Choosing moments to bound the energy of a seven-site cluster with nine bonds in the attractive Hubbard model

The seven sites have one orbital each, and the nine bonds are 1–2–3–4, 1–3, 2–4, 2–5, 2–7, 3–5 and 3–6. The Hamiltonian is H = −t Σ hᵢⱼ + U Σ nᵢ↑nᵢ↓, where hᵢⱼ = Σσ (c†ᵢσ cⱼσ + h.c.) hops along a bond. Here t = 1 and U = −4, so energies are in units of t.

E₀ is the lowest energy of this finite lattice model with nine electrons. Which of 10 families of constraints raise a lower bound on it most cheaply?

Bounds are rounded outwards (lower ones down, upper ones up). Unless stated otherwise, gaps and percentages come from the printed numbers.

The one-electron levels are −3.193, −0.618, 0 (three times), 1.618 and 2.193, so nine free electrons leave an open shell, with five in the three orbitals at 0, at a total of −7.62. With the interaction, the best determinant found gives E₀ ≤ −20.605, and a Lanczos vector of spin 1/2 over 735 determinants gives E₀ ≤ −20.998. Their difference, 0.393, serves as the correlation energy.

A ground state chosen with total Sᶻ = ½ makes the matrix ⟨A†B⟩ positive semidefinite for A, B in any list of operators, and has ⟨A†(Σnᵢ − 9)⟩ = ⟨A†(Sᶻ − ½)⟩ = 0, so the least ⟨H⟩ under these conditions is a lower bound. The first list has 1, cᵢσ, nᵢ, nᵢ↑nᵢ↓, cᵢ↑cᵢ↓, the spins Sᵢ and their adjoints. Averaging over the 12 permutations of the sites that preserve H leaves 91 unknown moments, and the bound is −23.622, which up to rounding is the free value plus U for four pairs. No state has the optimal moments found. They make site 2 empty, single and double with probabilities p₀ = 0.5653, p₁ = 0.0002 and p₂ = 0.4345, for which Cauchy–Schwarz limits √(⟨h₁₂⟩² + ⟨h₂₃⟩² + ⟨h₂₄⟩² + ⟨h₂₅⟩² + ⟨h₂₇⟩²) to √(8p₁)(√p₀ + √p₂) = 0.06, yet they have √(0.743² + 0.633² + 0.743² + 0.743² + 1.266²) = 1.91.

At site 2 the equations of motion are
  [c₂↑, H] = −c₁↑ − c₃↑ − c₄↑ − c₅↑ − c₇↑ − 4n₂↓c₂↑,
  [n₂↓c₂↑, H] = −4n₂↓c₂↑ − (n₂↓c₁↑ − S⁻₂c₁↓ + c†₁↓c₂↑c₂↓) − (n₂↓c₃↑ − S⁻₂c₃↓ + c†₃↓c₂↑c₂↓) − (n₂↓c₄↑ − S⁻₂c₄↓ + c†₄↓c₂↑c₂↓) − (n₂↓c₅↑ − S⁻₂c₅↓ + c†₅↓c₂↑c₂↓) − (n₂↓c₇↑ − S⁻₂c₇↓ + c†₇↓c₂↑c₂↓).
They suggest some of these 10 candidates, each taken together with adjoints, spin-rotated images and i ↔ j:
- Hubbard operators: nᵢ↓cᵢ↑ on the 7 sites
- bond hops: c†ᵢσ cⱼσ′ on the 9 bonds
- spin-dressed electrons: Sᶻᵢcⱼ↑ + S⁻ᵢcⱼ↓ on the 9 bonds
- charge-dressed electrons: nᵢcⱼ↑ on the 9 bonds
- pair-dressed holes: c†ⱼ↓cᵢ↑cᵢ↓ on the 9 bonds
- electron triples: cᵢ↑cᵢ↓cⱼ↑ on the 9 bonds
- exchange operators: Sᵢ·Sⱼ on the 9 bonds
- distant spin dressings: Sᶻᵢcₖ↑ + S⁻ᵢcₖ↓ on the 11 pairs i, k two bonds apart
- distant pair dressings: c†ₖ↓cᵢ↑cᵢ↓ on the 11 pairs i, k two bonds apart
- two-site density matrices: ρ ⪰ 0 on the 9 bonds

Each round tries every candidate left. The table gives the share of the remaining gap that it closes, and in brackets the moments that it adds. Of those that close at least 2% and a third of the round's largest share, the best per added moment is kept. A row ends when its family is kept. We stop after six rounds. Figures for sets whose bounds aren't printed use unrounded values.

candidate | round 1 | round 2 | round 3 | round 4 | round 5 | round 6
Hubbard operators | 80% (36) | 72% (20)
bond hops | 67% (133) | 53% (123) | 9% (123) | 17% (101) | 14% (101) | 2% (91)
spin-dressed electrons | 41% (108) | 14% (92) | 14% (123) | 19% (163) | 22% (153) | 18% (195)
charge-dressed electrons | 0% (99) | 11% (83) | 26% (111) | 47% (136) | 40% (126)
pair-dressed holes | 0% (86) | 17% (76) | 29% (110)
electron triples | 0% (91) | 1% (79) | 0% (79) | 22% (26)
exchange operators | 0% (33) | 0.1% (33) | 0% (33) | 0% (33) | 0% (33) | 0% (33)
distant spin dressings | 1% (113) | 15% (113) | 8% (127) | 10% (199) | 4% (199) | 4% (266)
distant pair dressings | 0% (95) | 3% (95) | 22% (119) | 23% (201) | 15% (177) | 22% (198)
two-site density matrices | 37% (16)

round | added | moments | largest block | seconds for the kept set | E₀ ≥ | gap/correlation energy
1 | two-site density matrices | 107 | 11 | 0.07 | −22.663 | 424%
2 | Hubbard operators | 127 | 11 | 0.09 | −21.468 | 120%
3 | pair-dressed holes | 237 | 15 | 0.1 | −21.330 | 84%
4 | electron triples | 263 | 15 | 0.1 | −21.257 | 66%
5 | charge-dressed electrons | 389 | 22 | 0.3 | −21.154 | 40%
6 | distant pair dressings | 587 | 31 | 0.6 | −21.119 | 31%

The pair-dressed holes work together with the two-site density matrices: they raise the bound by under 0.001 in round 1, but by 0.279 in round 2. Once the Hubbard operators are in, the gain from bond hops falls from 0.881 to 0.043. Leaving one family out of the final set multiplies its gap by 1.03 (two-site density matrices), 10 (Hubbard operators), 2.2 (pair-dressed holes), 1.01 (electron triples), 1.81 (charge-dressed electrons) and 1.29 (distant pair dressings).

Here are some uncertified moments of the optima found, beside the symmetry-averaged trial state's.

moment | round 1 | round 2 | round 6 | trial state
⟨n₁⟩ | 1.467 | 1.383 | 1.449 | 1.336
⟨n₂⟩ | 0.834 | 0.884 | 0.759 | 0.650
⟨n₆⟩ | 1.466 | 1.541 | 1.568 | 1.846
⟨n₁↑n₁↓⟩ | 0.663 | 0.613 | 0.616 | 0.526
⟨n₂↑n₂↓⟩ | 0.311 | 0.270 | 0.209 | 0.157
⟨n₆↑n₆↓⟩ | 0.611 | 0.690 | 0.699 | 0.871
⟨h₁₂⟩ | 0.785 | 0.677 | 0.656 | 0.665
⟨h₂₃⟩ | 0.683 | 0.563 | 0.685 | 0.837
⟨h₂₇⟩ | 0.969 | 0.904 | 0.923 | 0.817

The mean occupations per one-electron orbital, each rounded on its own, are:

level | round 1 | round 2 | round 6 | trial state
−3.193 | 1.995 | 1.964 | 1.927 | 1.915
−0.618 | 1.972 | 1.836 | 1.850 | 1.855
0.000 | 1.635 | 1.559 | 1.598 | 1.606
1.618 | 0.034 | 0.298 | 0.191 | 0.179
2.193 | 0.092 | 0.224 | 0.238 | 0.234

With the multipliers checked in interval arithmetic, the families kept give −21.119 ≤ E₀ ≤ −20.998. For other values of U, here is the bracket with the first list and Hubbard operators, and the share of it that one more family closes.

U | −8 | −2 | 1 | 2 | 4 | 8 | 16
E₀ ≤ | −36.075 | −13.969 | −4.773 | −2.134 | 2.674 | 11.374 | 27.795
E₀ ≥ | −36.955 | −14.143 | −4.814 | −2.278 | 2.285 | 10.601 | 26.791
bond hops | 17% | 0% | 0.2% | 2% | 10% | 14% | 9%
spin-dressed electrons | 14% | 12% | 27% | 36% | 52% | 68% | 71%
charge-dressed electrons | 34% | 18% | 14% | 16% | 24% | 38% | 41%
pair-dressed holes | 35% | 21% | 29% | 25% | 19% | 17% | 7%
electron triples | 0% | 0% | 0% | 0% | 0% | 0% | 0%
exchange operators | 0% | 0% | 0% | 0% | 0% | 0% | 0%
distant spin dressings | 2% | 5% | 24% | 33% | 35% | 27% | 19%
distant pair dressings | 10% | 9% | 5% | 5% | 2% | 1% | 0.5%
two-site density matrices | 20% | 0.2% | 4% | 7% | 8% | 14% | 15%